Enclosing the natural occupation numbers of 2-pyrone

2-Pyrone, C₅H₄O₂, is the planar ring O–C(O)–CH–CH–CH–CH, numbered 1 to 6 in that order, with O7 on C2. The ring atoms lie on a circle in the yz plane, with z pointing from its centre to O1 and numbers increasing from +z towards +y, and outside bonds are radial. It has O1–C2 = 1.39, C2–C3 = 1.47, C3–C4 = 1.36, C4–C5 = 1.44, C5–C6 = 1.36, C6–O1 = 1.33, C2–O7 = 1.20 and C–H = 1.09 Å. Ĥ is the Coulomb Hamiltonian of 8 π electrons (42 more are frozen) in 7 orbitals: π₁² π₂² π₃² π₄² of Hartree–Fock (RHF) in cc-pVDZ, and the 3 virtual π combinations closest to the STO-3G space. Its rounded integrals define a finite-basis problem, not the continuum one. Energies are in mEh, with totals counted from E(RHF) = −341.398 Eh. The Fock levels are π₁ −665 (57% on O1), π₂ −517 (50% on O7), π₃ −456 (35% on C4), π₄ −330 (28% on C3), π₅ 162 (30% on C4), π₆ 251 (32% on C2) and π₇ 402. Percentages are uncertified weights of orbitals on atoms and, below, of vectors in excitations i → a of the RHF determinant (only the largest are listed).

ψ is the lowest of 490 ¹A′ states (in Cs), and n₁ ≥ … ≥ n₇ are the eigenvalues of its spin-summed one-electron density matrix. Given sharp floors L under its energy and β under the next level, bound them from the energies E and occupations of trial states φ: Ritz vectors in the Hartree–Fock determinant's Krylov spaces. Bounds are rounded outwards. Widths are taken from the printed bounds; other table entries, intermediate steps and diagnostics use unrounded values.

As an exception, sums of occupations come from their rounded bounds. The margin (±) from Weyl's inequality is rounded up.

The second ¹A′ level (75% π₄ → π₅), rounded down, is β = 216. A verified Cholesky factorization of Ĥ − β plus a rank-one term proves that only ψ lies below it (this step needs the whole matrix, and is not timed below). A converged Temple bound gives L ≈ −71.4511. By Eckart, the angle between φ and ψ has sin²θ ≤ (E − L)/(β − L). Half of any orbital's occupation is a probability, sin²α, and no measurement separates two states by more than their angle, so α moves by at most θ. By min–max this holds for each n_k.

Krylov 4 lies 0.94163 above L, so θ ≤ arcsin √(0.94163/287.451) ≈ 0.05727. Its n₅ = 0.0767 has α = 0.1971, so ψ's lies between 2 sin²(0.1971 − θ) and 2 sin²(0.1971 + θ), in [0.038, 0.127]. Its n₄ = 1.9269 has α = 1.3784, so ψ's lies between 2 sin²(1.3784 − θ) and 2 sin²(1.3784 + θ), in [1.877, 1.964]. Weyl's inequality with the trace distance gives only n₅ = 0.0767 ± 0.115, which does not even prove it positive. The last column divides by the uncertified true n₅ = 0.0838.
φ | dimension | ms to find φ | E − L | θ ≤ | true θ (uncertified) | n₄ of φ | of ψ | n₅ of φ | of ψ | width/n₅
RHF | 1 | <0.1 | 71.5 | 0.522 | 0.31 | 2 | [1.502, 2] | 0 | [0, 0.498] | 5.9
Krylov 2 | 2 | 0.3 | 10.1 | 0.189 | 0.13 | 1.9617 | [1.792, 2] | 0.0474 | [0, 0.227] | 2.7
Krylov 4 | 4 | 0.5 | 0.942 | 0.0573 | 0.046 | 1.9269 | [1.877, 1.964] | 0.0767 | [0.038, 0.127] | 1.1
Krylov 6 | 6 | 0.7 | 0.165 | 0.0240 | 0.020 | 1.9195 | [1.899, 1.938] | 0.0837 | [0.065, 0.104] | 0.47
Krylov 8 | 8 | 0.9 | 0.0242 | 0.00919 | 0.0066 | 1.9191 | [1.911, 1.927] | 0.0837 | [0.076, 0.092] | 0.19
Krylov 12 | 12 | 1 | 0.000228 | 0.000891 | 0.00063 | 1.9192 | [1.9185, 1.9200] | 0.0838 | [0.0831, 0.0846] | 0.018

With Krylov 12's θ ≤ 0.000891:
occupation | φ's natural orbital | in φ | α | in ψ
n₁ | 84% π₁ | 1.99426 | 1.51721 | [1.99406, 1.99446]
n₂ | 80% π₂ | 1.95823 | 1.42578 | [1.9577, 1.9588]
n₃ | 86% π₃ | 1.94905 | 1.41050 | [1.9484, 1.9497]
n₄ | 93% π₄ | 1.91921 | 1.36844 | [1.9185, 1.9200]
n₅ | 92% π₅ | 0.08382 | 0.20618 | [0.0831, 0.0846]
n₆ | 88% π₆ | 0.05775 | 0.17075 | [0.0571, 0.0584]
n₇ | 95% π₇ | 0.03768 | 0.13769 | [0.03719, 0.03817]

The weak occupations, from n₅ on, add up to [0.1773, 0.1812], while 8 less the others gives [0.1770, 0.1814]. Between 0.02 and 1.98, a common rule for choosing active orbitals, lie n₂ to n₇, and provably no others. Lowering L by 0.1 would widen n₅ to [0.069, 0.100], by 1 to [0.043, 0.138] and by 10 to [0.0009, 0.2900].